# Aronszajn's intermediate Hamiltonians, which keep a few squares of a positive perturbation: one Cl–O σ bond and two lone pairs of dichlorine monoxide

Dichlorine monoxide (Cl₂O, SMILES ClOCl, with its heavy atoms numbered from the left). Bond lengths in Å: O–Cl3 1.69. We keep 6 electrons in 4 localized RHF/cc-pVDZ orbitals, and freeze the other 36. Filled in the mean field: 1 = σ(O–Cl3), 2 = p(O), 3 = p(Cl3). Empty: 4 = σ*(O–Cl3). The exchange integrals (pq|pq) listed below are rounded up, to keep the repulsion positive.

H = Σ h_pq E_pq + ½ Σ (pq|rs) (E_pq E_rs − δ_qr E_ps), where E_pq = a†_p↑ a_q↑ + a†_p↓ a_q↓. It is defined by these rounded integrals, in units of 5 millihartree, with h_pq = h_qp and (pq|rs) = (qp|rs) = (rs|pq). Any others are zero.
h11 = −704, h22 = −621, h33 = −478, h44 = −530, h14 = −61, h23 = −16
(11|11) = 139, (11|22) = 118, (11|33) = 80, (11|44) = 116, (22|22) = 159, (22|33) = 56, (22|44) = 103, (33|33) = 108, (33|44) = 83, (44|44) = 108
(12|12) = 8, (13|13) = 4, (14|14) = 34, (23|23) = 1, (24|24) = 5, (34|34) = 5
(11|14) = 20, (11|23) = 2, (22|14) = 39, (22|23) = −1, (33|14) = −18, (44|14) = 11
(12|13) = 2, (12|24) = 5, (12|34) = −1, (13|34) = −3, (14|23) = −1

Proved bounds are rounded outwards, and the gaps between them come from the printed numbers. Means, estimates and other approximate numbers below are rounded one at a time, so a list of them can miss its exact total in the last digit, and one that shows as zero may just be small.

Let E be the lowest energy of 6 electrons in a singlet. The plan is to write H = B + V, where B's spectrum is known and V is positive, and then to keep just enough of V. We use the whole space to decide what to keep. But the proof needs V's action on only a few states, so it also works when there are infinitely many, provided that B has only finitely many levels, and no continuum, below E. Write n1 = E_11, T12 = E_12 + E_21 and so on.

## A trial state

H is small enough to diagonalize numerically, so we use the ground state and its energy to choose a short trial state, allowing up to nine configurations and 30 determinants in all. For an upper bound, mix these configurations, where |2220⟩ means a†_1↑ a†_1↓ a†_2↑ a†_2↓ a†_3↑ a†_3↓ acting on the vacuum, and so on:
φ1 = |2220⟩
φ2 = |0222⟩
φ3 = |2202⟩
φ4 = |2022⟩
The determinant |2220⟩ has the energy −2·704 − 2·621 − 2·478 + 139 + 159 + 108 + 4·118 + 4·80 + 4·56 − 2·8 − 2·4 − 2·1 = −2210. By the Slater–Condon rules, the lower triangle of ⟨φi|H + 2210|φj⟩ is
φ1: 0
φ2: 34, 273
φ3: 5, 4, 160
φ4: 5, 8, 1, 171
Take ψ = 50 φ1 − 6 φ2 − φ3 − φ4. Then ⟨ψ|H + 2210|ψ⟩ = −11095 and ⟨ψ|ψ⟩ = 2538, so E ≤ −2210 − 11095/2538 ≤ −2214.37.

## Choosing the solvable part

Taking V to be the whole repulsion would leave a lowest energy of about −3714, which is far too low. So put only the repulsion of the density's fluctuation into V. That is ½ Σ (pq|rs) δE_pq δE_rs, with each δE measured from its mean in φ1, and an exact Cholesky factorization shows that it is a sum of squares. What it leaves of H is
−1828 − 122.5 n1 − 41.5 n2 − 49 n3 − 2 n4 + 4.5 T14 − 14.5 T23
Squaring a_p ± a_q and its adjoint bounds each ±T_pq by n_p + n_q, by 4 − n_p − n_q, and so by 2. Use the first if φ1 has fewer than two electrons in p and q, the second if it has more, and otherwise 2. Putting those squares into V too leaves
B = −1895 − 122.5 n1 − 27 n2 − 34.5 n3 − 2 n4

From here on, measure energies from −2210, so that the upper bound from ψ is −4.37. With the occupations written in a row, the lowest of B's 10 singlet levels are
−53 for 2220, −28 for 2121, −20.5 for 2211, −3 for 2022, 4.5 for 2112, 12 for 2202
Each square that we keep will have rank one, so adding it to B can lift only one level past a given energy. So a tight bound needs a square for each level of B below E. If no level lies between E and the energy of ψ, that is three squares.

## Keeping one square

Since V = H − B is positive, the Cauchy–Schwarz inequality gives V ≥ V|ψ⟩⟨ψ|V/⟨ψ|V|ψ⟩. More generally, for several states u,
V ≥ Σ V|u_j⟩ (S⁻¹)_jk ⟨u_k|V, with S_jk = ⟨u_j|V|u_k⟩,
because the difference is (1 − R)† V (1 − R), for R = Σ |u_j⟩ (S⁻¹)_jk ⟨u_k|V. Call B plus the right-hand side H′. It acts on each u just as H does, so it is best to start with a good trial state.
For the normalized ψ, V has a mean of about 45.2, and Vψ has a length of about 53.7, with 81% of its weight on 2220 and 19% on 0222, leaving out any smaller parts.

The lowest levels of H′ are now about −28.00, −20.50 and −4.74. In its lowest state, the part of V that has been left out has a mean of about 88.00.

## The second square

Let w be the lowest state of H′, normalized, and V′ the part of V that is left out. Adding a state χ to the u raises the energy of w by ⟨χ|V′|w⟩²/⟨χ|V′|χ⟩, but the lowest level can't rise past the present second one. For each new square, we evaluate that formula for every configuration of up to six determinants that the u don't already span. The leading candidates are those in the top three, either by that formula or by their weight in w. Here are the leading candidates out of 10 configurations, with computed values.

|2220⟩: weight 0.000 in w, raises its energy by 0.00, new lowest level −28.00
|22↑↓⟩ − |22↓↑⟩: weight 0.000 in w, raises its energy by 2.80, new lowest level −27.77
|2↑2↓⟩ − |2↓2↑⟩: weight 1.000 in w, raises its energy by 88.00, new lowest level −20.73
|↑↓22⟩ − |↓↑22⟩: weight 0.000 in w, raises its energy by 10.85, new lowest level −22.46

Take χ1 = |2↑2↓⟩ − |2↓2↑⟩. For the normalized χ1, V has a mean of about 88.0, and Vχ1 has a length of about 95.5, with 85% of its weight on 2121, 13% on 1122 and 2.5% on 2211, leaving out any smaller parts.

The lowest levels of H′ are now about −20.73, −4.74 and −2.84. In its lowest state, the part of V that has been left out has a mean of about 75.24.

## The third square

|22↑↓⟩ − |22↓↑⟩: weight 0.966 in w, raises its energy by 75.24, new lowest level −4.74
|↑2↓2⟩ − |↓2↑2⟩: weight 0.000 in w, raises its energy by 11.74, new lowest level −13.98
|↑↓22⟩ − |↓↑22⟩: weight 0.000 in w, raises its energy by 0.42, new lowest level −20.51

Take χ2 = |22↑↓⟩ − |22↓↑⟩. For the normalized χ2, V has a mean of about 80.5, and Vχ2 has a length of about 87.6, with 85% of its weight on 2211, 13% on 1212 and 2.9% on 2121, leaving out any smaller parts.

The lowest levels of H′ are now about −4.74, −2.84 and 4.67. In its lowest state, the part of V that has been left out has a mean of about 12.91.
The lowest level is now within about 12% of the upper bound, which is our rule for stopping.

## Proving the bound

Completing squares in two different orders shows that the number of levels of H′ below L is the number of levels of B below L, less the number of negative eigenvalues of the Weinstein–Aronszajn matrix
W_jk = S_jk + ⟨u_j|V (B − L)⁻¹ V|u_k⟩.
Take L = −4.75, which has three levels of B below it. With the states as written, and not normalized, the lower triangle of W is about
ψ: −21.1
χ1: 0, −495
χ2: 0, −236, −663
Gaussian elimination in exact arithmetic, on the unrounded matrix, gives pivots of about −21, −495 and −550, of which three are negative. So H′ has no level below L, and E ≥ −2210 − 4.75 = −2214.75.

## Result

So −2214.75 ≤ E ≤ −2214.37 is proved for this Hamiltonian. The window is 0.38 wide (about 1.9 millihartree), against the 4.37 by which the upper bound lies below the mean-field determinant. Diagonalizing in floating point gives E ≈ −2214.40, which isn't part of the proof.

# The same method for 6 electrons in 5 orbitals of Sc(CH₂)₂⁻

Sc(CH₂)₂⁻, linear at the metal. Bond lengths in Å: Sc–C2, Sc–C5 1.94; C5–H6 1.09. We keep 6 electrons in 5 localized RHF/def2-SVP orbitals, and freeze the other 32. Filled in the mean field: 1 = σ(C5–H6), 2 = π(Sc–C5), 3 = σ(Sc–C5). Empty: 4 = σ*(C2–Sc–C5), 5 = σ*(C5–H6). The exchange integrals (pq|pq) listed below are rounded up, to keep the repulsion positive.

H = Σ h_pq E_pq + ½ Σ (pq|rs) (E_pq E_rs − δ_qr E_ps), where E_pq = a†_p↑ a_q↑ + a†_p↓ a_q↓. It is defined by these rounded integrals, in units of 5 millihartree, with h_pq = h_qp and (pq|rs) = (qp|rs) = (rs|pq). Any others are zero.
h11 = −518, h22 = −403, h33 = −490, h44 = −194, h55 = −361, h13 = −33, h14 = −8, h15 = −60, h34 = −61, h35 = −5, h45 = −4
(11|11) = 133, (11|22) = 76, (11|33) = 80, (11|44) = 48, (11|55) = 125, (22|22) = 82, (22|33) = 88, (22|44) = 57, (22|55) = 79, (33|33) = 118, (33|44) = 70, (33|55) = 86, (44|44) = 80, (44|55) = 50, (55|55) = 128
(12|12) = 5, (13|13) = 5, (14|14) = 1, (15|15) = 30, (23|23) = 12, (24|24) = 2, (25|25) = 4, (34|34) = 11, (35|35) = 6, (45|45) = 2
(11|13) = 2, (11|14) = 2, (11|15) = −1, (11|34) = 13, (11|35) = 7, (11|45) = −1, (22|13) = 3, (22|14) = 1, (22|15) = 15, (22|34) = 10, (22|35) = −1, (22|45) = −1, (33|13) = 5, (33|14) = 3, (33|15) = 19, (33|34) = 16, (33|35) = −3, (33|45) = −1, (44|13) = 2, (44|14) = 2, (44|15) = 8, (44|34) = −3, (44|35) = −2, (55|13) = 1, (55|14) = 1, (55|15) = 2, (55|34) = 16, (55|35) = 5, (55|45) = −2
(12|23) = 4, (12|25) = 3, (13|14) = 1, (13|15) = 3, (13|34) = 1, (13|35) = 3, (13|45) = 2, (14|35) = 1, (14|45) = 1, (15|34) = 6, (15|35) = −3, (23|24) = 1, (23|25) = 2, (24|25) = 1, (34|45) = −1, (35|45) = 2

Let E be the lowest energy of 6 electrons in a singlet.

## A trial state

H is small enough to diagonalize numerically, so we use the ground state and its energy to choose a short trial state, allowing up to nine configurations and 30 determinants in all. For an upper bound, mix these configurations, where |↑2↓02⟩ means a†_1↑ a†_2↑ a†_2↓ a†_3↓ a†_5↑ a†_5↓ acting on the vacuum, and so on:
φ1 = |22200⟩
φ2 = |02202⟩
φ3 = |22020⟩
φ4 = |↑2↑↓↓⟩ − |↑2↓↑↓⟩ − |↓2↑↓↑⟩ + |↓2↓↑↑⟩
φ5 = |↑2↓02⟩ − |↓2↑02⟩
φ6 = |22002⟩
φ7 = |20202⟩
φ8 = |22↑0↓⟩ − |22↓0↑⟩
φ9 = |↑22↓0⟩ − |↓22↑0⟩
The determinant |22200⟩ has the energy −2·518 − 2·403 − 2·490 + 133 + 82 + 118 + 4·76 + 4·80 + 4·88 − 2·5 − 2·5 − 2·12 = −1557. By the Slater–Condon rules, the lower triangle of ⟨φi|H + 1557|φj⟩ is
φ1: 0
φ2: 30, 345
φ3: 11, 0, 330
φ4: 22, 20, 20, 1360
φ5: 6, −42, 0, 22, 642
φ6: 6, 5, 2, −6, −48, 378
φ7: 4, 5, 0, 0, −8, 12, 280
φ8: −2, −6, −2, −2, 38, 14, −4, 316
φ9: 2, 0, −2, 4, −4, 0, 0, 0, 358
Take ψ = 200 φ1 − 17 φ2 − 6 φ3 − 3 φ4 − 3 φ5 − 3 φ6 − 2 φ7 + φ8 − φ9. Then ⟨ψ|H + 1557|ψ⟩ = −142411 and ⟨ψ|ψ⟩ = 40396, so E ≤ −1557 − 142411/40396 ≤ −1560.52.

## Choosing the solvable part

Taking V to be the whole repulsion would leave a lowest energy of about −2887, which is far too low. So put only the repulsion of the density's fluctuation into V. That is ½ Σ (pq|rs) δE_pq δE_rs, with each δE measured from its mean in φ1, and an exact Cholesky factorization shows that it is a sum of squares. What it leaves of H is
−1642 − 27 n1 + 36.5 n2 + 6 n3 + 108 n4 + 134 n5 − 17 T13 + 1.5 T14 + 2 T15 + 8.5 T34 − 2 T35 − 9.5 T45
Squaring a_p ± a_q and its adjoint bounds each ±T_pq by n_p + n_q, by 4 − n_p − n_q, and so by 2. Use the first if φ1 has fewer than two electrons in p and q, the second if it has more, and otherwise 2. Putting those squares into V too leaves
B = −1738 − 10 n1 + 36.5 n2 + 23 n3 + 98.5 n4 + 124.5 n5

From here on, measure energies from −1557, so that the upper bound from ψ is −3.52. With the occupations written in a row, the lowest of B's 50 singlet levels are
−82 for 22200, −20 for 21210, −6.5 for 22110, 6 for 21201, 19.5 for 22101, 26.5 for 12210
Each square that we keep will have rank one, so adding it to B can lift only one level past a given energy. So a tight bound needs a square for each level of B below E. If no level lies between E and the energy of ψ, that is three squares.

## Keeping one square

For the normalized ψ, V has a mean of about 76.1, and Vψ has a length of about 80.3, with 95% of its weight on 22200 and 4.3% on 02202, leaving out any smaller parts.

The lowest levels of H′ are now about −20.00, −6.57 and −3.65. In its lowest state, the part of V that has been left out has a mean of about 119.00.

## The second square

Here are the leading candidates out of 50 configurations, with computed values.

|22200⟩: weight 0.000 in w, raises its energy by 0.00, new lowest level −20.00
|22↑↓0⟩ − |22↓↑0⟩: weight 0.000 in w, raises its energy by 0.00, new lowest level −20.00
|2↑2↓0⟩ − |2↓2↑0⟩: weight 1.000 in w, raises its energy by 119.00, new lowest level −6.57
|2↑↓20⟩ − |2↓↑20⟩: weight 0.000 in w, raises its energy by 0.98, new lowest level −19.76
|0↑2↓2⟩ − |0↓2↑2⟩: weight 0.000 in w, raises its energy by 4.71, new lowest level −17.30

Take χ1 = |2↑2↓0⟩ − |2↓2↑0⟩. For the normalized χ1, V has a mean of about 119.0, and Vχ1 has a length of about 124.7, with 91% of its weight on 21210 and 5.8% on 01212, leaving out any smaller parts.

The lowest levels of H′ are now about −6.57, −3.65 and 5.85. In its lowest state, the part of V that has been left out has a mean of about 149.73.

## The third square

|22200⟩: weight 0.024 in w, raises its energy by 0.53, new lowest level −6.35
|22↑↓0⟩ − |22↓↑0⟩: weight 0.976 in w, raises its energy by 149.72, new lowest level −3.72
|↑22↓0⟩ − |↓22↑0⟩: weight 0.000 in w, raises its energy by 3.08, new lowest level −6.03
|02202⟩: weight 0.000 in w, raises its energy by 0.00, new lowest level −6.57
|02↑↓2⟩ − |02↓↑2⟩: weight 0.000 in w, raises its energy by 3.95, new lowest level −4.58

Take χ2 = |22↑↓0⟩ − |22↓↑0⟩. For the normalized χ2, V has a mean of about 153.5, and Vχ2 has a length of about 162.1, with 90% of its weight on 22110, 3.4% on 02112, 3.0% on 22020 and 1.8% on 12210, leaving out any smaller parts.

The lowest levels of H′ are now about −3.72, 5.85 and 19.37. In its lowest state, the part of V that has been left out has a mean of about 0.50.
The lowest level is now within about 12% of the upper bound, which is our rule for stopping.

## Proving the bound

Take L = −3.73, which has three levels of B below it. With the states as written, and not normalized, the lower triangle of W is about
ψ: −3287
χ1: 0, −1472
χ2: 7146, 0, −16628
Gaussian elimination in exact arithmetic, on the unrounded matrix, gives pivots of about −3287, −1472 and −1094, of which three are negative. So H′ has no level below L, and E ≥ −1557 − 3.73 = −1560.73.

## Result

So −1560.73 ≤ E ≤ −1560.52 is proved for this Hamiltonian. The window is 0.21 wide (about 1.1 millihartree), against the 3.52 by which the upper bound lies below the mean-field determinant. Diagonalizing in floating point gives E ≈ −1560.59, which isn't part of the proof.

# The same method for one O–H σ bond and three lone pairs of hydrogen thioperoxide

Hydrogen thioperoxide (H₂OS, SMILES OS). Bond lengths in Å: O–H3 0.96. We keep 8 electrons in 5 localized RHF/6-31G* orbitals, and freeze the other 18. Filled in the mean field: 1 = σ(O–H3), 2 = sp(O), 3 = p(O), 4 = p(S). Empty: 5 = σ*(O–H3). The exchange integrals (pq|pq) listed below are rounded up, to keep the repulsion positive.

H = Σ h_pq E_pq + ½ Σ (pq|rs) (E_pq E_rs − δ_qr E_ps), where E_pq = a†_p↑ a_q↑ + a†_p↓ a_q↓. It is defined by these rounded integrals, in units of 10 millihartree, with h_pq = h_qp and (pq|rs) = (qp|rs) = (rs|pq). Any others are zero.
h11 = −474, h22 = −468, h33 = −440, h44 = −245, h55 = −326, h12 = −31, h14 = 4, h15 = −75, h24 = −6, h34 = 2, h35 = −1, h45 = 2
(11|11) = 86, (11|22) = 59, (11|33) = 65, (11|44) = 26, (11|55) = 71, (22|22) = 89, (22|33) = 71, (22|44) = 26, (22|55) = 52, (33|33) = 75, (33|44) = 28, (33|55) = 55, (44|44) = 47, (44|55) = 24, (55|55) = 68
(12|12) = 4, (13|13) = 6, (14|14) = 1, (15|15) = 18, (23|23) = 10, (25|25) = 4, (35|35) = 3, (45|45) = 1
(11|12) = 3, (11|14) = 1, (11|15) = 10, (11|25) = 5, (11|45) = −1, (22|12) = 3, (22|15) = 17, (22|25) = −3, (22|45) = −1, (33|12) = 3, (33|15) = 16, (44|12) = −1, (44|15) = 2, (44|25) = −1, (44|45) = 1, (55|12) = 1, (55|14) = 1, (55|15) = 2, (55|25) = 4, (55|45) = −1
(12|15) = 3, (12|25) = 2, (13|23) = 4, (13|35) = 3, (15|25) = −1, (15|45) = 1, (23|35) = 2

Let E be the lowest energy of 8 electrons in a singlet.

## A trial state

H is small enough to diagonalize numerically, so we use the ground state and its energy to choose a short trial state, allowing up to nine configurations and 30 determinants in all. For an upper bound, mix these configurations, where |↑↓222⟩ means a†_1↑ a†_2↓ a†_3↑ a†_3↓ a†_4↑ a†_4↓ a†_5↑ a†_5↓ acting on the vacuum, and so on:
φ1 = |22220⟩
φ2 = |02222⟩
φ3 = |↑↓222⟩ − |↓↑222⟩
φ4 = |20222⟩
φ5 = |22022⟩
φ6 = |22↑2↓⟩ − |22↓2↑⟩
φ7 = |222↑↓⟩ − |222↓↑⟩
φ8 = |↑22↓2⟩ − |↓22↑2⟩
The determinant |22220⟩ has the energy −2·474 − 2·468 − 2·440 − 2·245 + 86 + 89 + 75 + 47 + 4·59 + 4·65 + 4·26 + 4·71 + 4·26 + 4·28 − 2·4 − 2·6 − 2·1 − 2·10 = −1899. By the Slater–Condon rules, the lower triangle of ⟨φi|H + 1899|φj⟩ is
φ1: 0
φ2: 18, 208
φ3: 2, −50, 382
φ4: 4, 4, −50, 223
φ5: 3, 6, −8, 10, 139
φ6: −2, 0, 0, 0, −2, 112
φ7: −2, 0, 0, 0, 0, −4, 138
φ8: −2, 10, 12, 0, 0, 0, 0, 332
Take ψ = 100 φ1 − 9 φ2 − 2 φ3 − 2 φ4 − 2 φ5 + 2 φ6 + φ7 + φ8. Then ⟨ψ|H + 1899|ψ⟩ = −18910 and ⟨ψ|ψ⟩ = 10109, so E ≤ −1899 − 18910/10109 ≤ −1900.87.

## Choosing the solvable part

Taking V to be the whole repulsion would leave a lowest energy of about −3417, which is far too low. So put only the repulsion of the density's fluctuation into V. That is ½ Σ (pq|rs) δE_pq δE_rs, with each δE measured from its mean in φ1, and an exact Cholesky factorization shows that it is a sum of squares. What it leaves of H is
−1694 − 59.5 n1 − 31.5 n2 − 9 n3 − 15.5 n4 + 31 n5 − 19.5 T12 + 5 T14 + 6.5 T15 − 6 T24 − T25 + 2 T34 − T35
Squaring a_p ± a_q and its adjoint bounds each ±T_pq by n_p + n_q, by 4 − n_p − n_q, and so by 2. Use the first if φ1 has fewer than two electrons in p and q, the second if it has more, and otherwise 2. Putting those squares into V too leaves
B = −1841 − 35 n1 − 6 n2 − 7 n3 − 2.5 n4 + 31 n5

From here on, measure energies from −1899, so that the upper bound from ψ is −1.87. With the occupations written in a row, the lowest of B's 15 singlet levels are
−43 for 22220, −9.5 for 22211, −6 for 21221, −5 for 22121, 23 for 12221, 24 for 22202, 27.5 for 21212
Each square that we keep will have rank one, so adding it to B can lift only one level past a given energy. So a tight bound needs a square for each level of B below E. If no level lies between E and the energy of ψ, that is four squares.

## Keeping one square

For the normalized ψ, V has a mean of about 39.9, and Vψ has a length of about 41.8, with 96% of its weight on 22220 and 3.8% on 02222, leaving out any smaller parts.

The lowest levels of H′ are now about −9.51, −6.01 and −5.03. In its lowest state, the part of V that has been left out has a mean of about 78.28.

## The second square

Here are the leading candidates out of 15 configurations, with computed values.

|22220⟩: weight 0.002 in w, raises its energy by 0.99, new lowest level −9.19
|222↑↓⟩ − |222↓↑⟩: weight 0.998 in w, raises its energy by 78.28, new lowest level −6.02
|2↑22↓⟩ − |2↓22↑⟩: weight 0.000 in w, raises its energy by 0.40, new lowest level −9.50
|02222⟩: weight 0.000 in w, raises its energy by 0.00, new lowest level −9.51

Take χ1 = |222↑↓⟩ − |222↓↑⟩. For the normalized χ1, V has a mean of about 78.5, and Vχ1 has a length of about 79.1, with 98% of its weight on 22211, leaving out any smaller parts.

The lowest levels of H′ are now about −6.02, −5.03 and −1.95. In its lowest state, the part of V that has been left out has a mean of about 93.77.

## The third square

|22220⟩: weight 0.001 in w, raises its energy by 0.07, new lowest level −6.01
|22↑2↓⟩ − |22↓2↑⟩: weight 0.000 in w, raises its energy by 0.01, new lowest level −6.02
|2↑22↓⟩ − |2↓22↑⟩: weight 0.992 in w, raises its energy by 93.75, new lowest level −5.03
|↑222↓⟩ − |↓222↑⟩: weight 0.000 in w, raises its energy by 5.26, new lowest level −5.03
|↑↓222⟩ − |↓↑222⟩: weight 0.000 in w, raises its energy by 2.19, new lowest level −5.38

Take χ2 = |2↑22↓⟩ − |2↓22↑⟩. For the normalized χ2, V has a mean of about 95.0, and Vχ2 has a length of about 99.8, with 91% of its weight on 21221, 4.9% on 12221 and 2.9% on 11222, leaving out any smaller parts.

The lowest levels of H′ are now about −5.03, −1.95 and 20.53. In its lowest state, the part of V that has been left out has a mean of about 60.69.

## The fourth square

|22220⟩: weight 0.009 in w, raises its energy by 3.03, new lowest level −3.83
|22↑2↓⟩ − |22↓2↑⟩: weight 0.990 in w, raises its energy by 60.68, new lowest level −1.97
|↑2↓22⟩ − |↓2↑22⟩: weight 0.000 in w, raises its energy by 2.81, new lowest level −4.03
|02222⟩: weight 0.000 in w, raises its energy by 0.00, new lowest level −5.03

Take χ3 = |22↑2↓⟩ − |22↓2↑⟩. For the normalized χ3, V has a mean of about 61.0, and Vχ3 has a length of about 63.5, with 92% of its weight on 22121 and 7.2% on 12122, leaving out any smaller parts.

The lowest levels of H′ are now about −1.97, 20.53 and 23.88. In its lowest state, the part of V that has been left out has a mean of about 0.44.
The lowest level is now within about 12% of the upper bound, which is our rule for stopping.

## Proving the bound

Take L = −1.97, which has four levels of B below it. With the states as written, and not normalized, the lower triangle of W is about
ψ: −555
χ1: 684, −1496
χ2: 703, −403, −4243
χ3: −639, 118, 3.30, −2325
Gaussian elimination in exact arithmetic, on the unrounded matrix, gives pivots of about −555, −653, −3025 and −366, of which four are negative. So H′ has no level below L, and E ≥ −1899 − 1.97 = −1900.97.

## Result

So −1900.97 ≤ E ≤ −1900.87 is proved for this Hamiltonian. The window is 0.10 wide (about 1.0 millihartree), against the 1.87 by which the upper bound lies below the mean-field determinant. Diagonalizing in floating point gives E ≈ −1900.89, which isn't part of the proof.